Onsager's bound for 90 ions in an anisotropic harmonic trap

90 classical point ions move in three dimensions, each of charge q = 1. A pair at distance r has the energy qq′/r, and the trap gives each particle (x² + 2y² + 9z²)/2. Enclose the lowest energy E₀.

Bounds are rounded outwards (lower ones down, upper ones up), and the balanced spring constants down. Gaps come from the printed bounds.

Onsager's idea is to smear each charge over a ball of radius a. By Newton's theorem that can only lower the repulsions, and it adds the self-energy 3q²/(5a). The result is a charged fluid, whose energy is convex in its density, so it can't lie below the fluid's equilibrium.

The fluid. A uniform ellipsoid with charge Q = 90 cancels the trap if its semi-axes have the product 3Q/12 = 45/2 and its depolarizing factors are 1/12, 1/6 and 3/4. The semi-axes X, Y, Z = 6.25773, 3.81553, 0.94235 balance spring constants of 0.99999, 1.99999, 8.99997, just below the true ones, which keeps the bound valid. Its energy is 0.9Q² R_F(X², Y², Z²) = 7290 × 0.2824727 ≈ 2059.226, with Carlson's elliptic integral.

Smearing also raises a particle's trap energy by (6/5)qa². The two costs are least at a³ = (1/4)q, when the ball has the fluid's density, and then total 0.9q²/a. So a = 0.63, and with the unrounded a each particle costs 1.42866. Subtracting 128.579 gives E₀ ≥ 1930.64.

The best of 300 numerical descents gives 1930.64 ≤ E₀ ≤ 1933.20. Smearing adds 7.143 to each of its second moments Σqx², which the table compares with the fluid's.
axis | fluid's edge | farthest particle | fluid's moment | crystal's | smeared crystal's
x | 6.26 | 5.48 | 704.9 | 695.9 | 703.0
y | 3.82 | 3.12 | 262.0 | 252.6 | 259.7
z | 0.94 | 0.47 | 15.98 | 9.733 | 16.88

Overlapping balls account for 11.9% of the gap (uncertified, from unrounded values): 285 pairs within 1.26, the closest at 0.97. The rest is the smeared crystal's energy above the fluid's. Relative to the correlation energy, 126.0, by which the crystal undercuts the 2059.226 of the fluid, the gap is 2.0%. Other shapes, each at its best size, do no better:
smearing | lower bound | gap
hollow spheres | 1924.22 | 7.1%
Gaussian clouds | 1926.28 | 5.5%

By the virial theorem the trap holds a third of E₀, so in any ground state its energy is between 643.54 and 644.40.